The third heavy-hole miniband of a Ge/SiGe superlattice with seven layers in 18.8 nm

At zero in-plane momentum, a heavy hole's envelope u(z) has H = −(d/dz) p (d/dz) + V, with p = (38.1/m) meV nm² for a relative mass m. These model layers repeat without end:

layer | material | d (nm) | V (meV) | m
1 | Si0.3Ge0.7 | 2 | 210 | 0.22
2 | Ge | 3.5 | 0 | 0.2
3 | Si0.3Ge0.7 | 1 | 210 | 0.22
4 | Ge | 5 | 0 | 0.2
5 | Si0.3Ge0.7 | 0.8 | 210 | 0.22
6 | Ge | 5 | 0 | 0.2
7 | Si0.15Ge0.85 | 1.5 | 100 | 0.21

Enclose miniband 3 for all Bloch vectors, in meV.

All bounds are rounded outwards (lower ones down, upper ones up). Widths, gaps and percentages come from the printed bounds.

A free (Neumann) cut lets u jump, so it can only lower the levels. A hard (Dirichlet) one forces u = 0, and can only raise them. Neither leaves any dependence on the Bloch vector. Cutting all seven interfaces leaves boxes with levels V + p(jπ/d)², from j = 0 if free and j = 1 if hard. Here p ≈ 173.18, 190.5, 173.18, 190.5, 173.18, 190.5, 181.43 and pπ²/d² ≈ 427.3, 153.5, 1709, 75.21, 2671, 75.21, 795.8. Rounded outwards, the free levels start 0, 0, 0, 75 and the hard ones 76, 76, 154, 301.

Cutting through the middles of layers 1, 3 and 5 leaves three wells.

between layers | lowest free levels ≥ | lowest hard levels ≤
1 and 3 | 43.0, 178.3 | 81.5, 323.2
3 and 5 | 22.9, 106.9 | 53.8, 215.3
5 and 1 | 25.4, 105.8 | 40.8, 154.4

Sorted, these put miniband 3 in [43.0, 81.5] and miniband 4 above 105.8, which proves a gap between them.

Each level is certified by a count. A layer's solution with end values u and w gives ⟨H − E⟩ = a(u² + w²) − 2buw, where q = √(|E − V|/p), a = pq cot qd and b = pq/sin qd (hyperbolic if E < V). Adding these forms gives an exact Schur complement, a cyclic matrix in which neighbouring interfaces couple by −b (the last by +b if u is antiperiodic). So the levels below E number Σ ⌊qd/π⌋, over layers with E > V, plus that matrix's negative pivots (Wittrick–Williams).

By Floquet theory the bottom of miniband 3 is the third periodic level. At E = 61, with p and q unrounded in the later columns:

layer | E − V | q | qd | a | b
1 | −149 | 0.9276 | 1.855 | 168.70 | 51.52
2 | 61 | 0.5659 | 1.981 | −46.82 | 117.53
3 | −149 | 0.9276 | 0.928 | 220.21 | 150.63
4 | 61 | 0.5659 | 2.829 | −333.95 | 350.92
5 | −149 | 0.9276 | 0.742 | 254.82 | 197.82
6 | 61 | 0.5659 | 2.829 | −333.95 | 350.92
7 | −39 | 0.4636 | 0.695 | 139.85 | 111.73

From the interface before layer 1, the diagonal is 308.55, 121.88, 173.39, −113.74, −79.13, −79.13, −194.10 and the corner entry −111.73. These rounded entries have pivots 309, 113, 51.4, −555, 143, −353, 9.0, of the same signs as the exact ones, so the count is 0 + 2 = 2 and the bottom is above 61.

The top of miniband 3 is the third antiperiodic level. At E = 63.1:

layer | E − V | q | qd | a | b
1 | −146.9 | 0.9210 | 1.842 | 167.721 | 51.865
2 | 63.1 | 0.5755 | 2.014 | −52.093 | 121.384
3 | −146.9 | 0.9210 | 0.921 | 219.586 | 150.922
4 | 63.1 | 0.5755 | 2.878 | −405.687 | 420.241
5 | −146.9 | 0.9210 | 0.737 | 254.302 | 198.064
6 | 63.1 | 0.5755 | 2.878 | −405.687 | 420.241
7 | −36.9 | 0.4510 | 0.676 | 138.863 | 112.197

From the interface before layer 1, the diagonal is 306.584, 115.628, 167.493, −186.101, −151.385, −151.385, −266.824 and the corner entry 112.197. These rounded entries have pivots 307, 107, 29.6, −956, 33.4, −1325, −7.3, of the same signs as the exact ones, so the count is 0 + 3 = 3 and the top is below 63.1.

Bisecting on the same count gives the levels for each choice of cut:

cut at | bottom ≥ | top ≤ | excess over the last row's width | time
every interface | 0 | 154 | 7678% | –
every barrier | 43.0 | 81.5 | 1844% | 0.5 s
middle of layer 1 only | 57.77 | 66.82 | 357% | 0.1 s on average
middle of layer 2 only | 59.7 | 112.7 | 2577% | –
middle of layer 3 only | 46.8 | 73.3 | 1238% | –
middle of layer 4 only | 45.4 | 107.5 | 3036% | –
middle of layer 5 only | 59.24 | 65.17 | 199% | –
middle of layer 6 only | 44.0 | 111.5 | 3309% | –
middle of layer 7 only | 61.05 | 63.22 | 9.6% | –
no cut | 61.09 | 63.07 | – | 90 ms

The free cut in layer 3 loses about 14 at the bottom. Adding γu² just after it and subtracting γu² just before it changes nothing in the uncut crystal, but makes the bound 56.86 at γ = −100, 61.06 at γ = −200 and 52.87 at γ = −410 meV nm. These γ are chosen from the uncut crystal's edge state, as about half, once and twice its p(du/dz)/u ≈ −205 there.

With no cut, the bottom is also at most 61.10 and the top at least 63.06, so the width lies in [1.96, 1.98]. Miniband 2 ends in [40.27, 40.28], so the gap below lies in [20.81, 20.83]. Miniband 4 starts in [113.79, 113.80], so the gap above lies in [50.72, 50.74].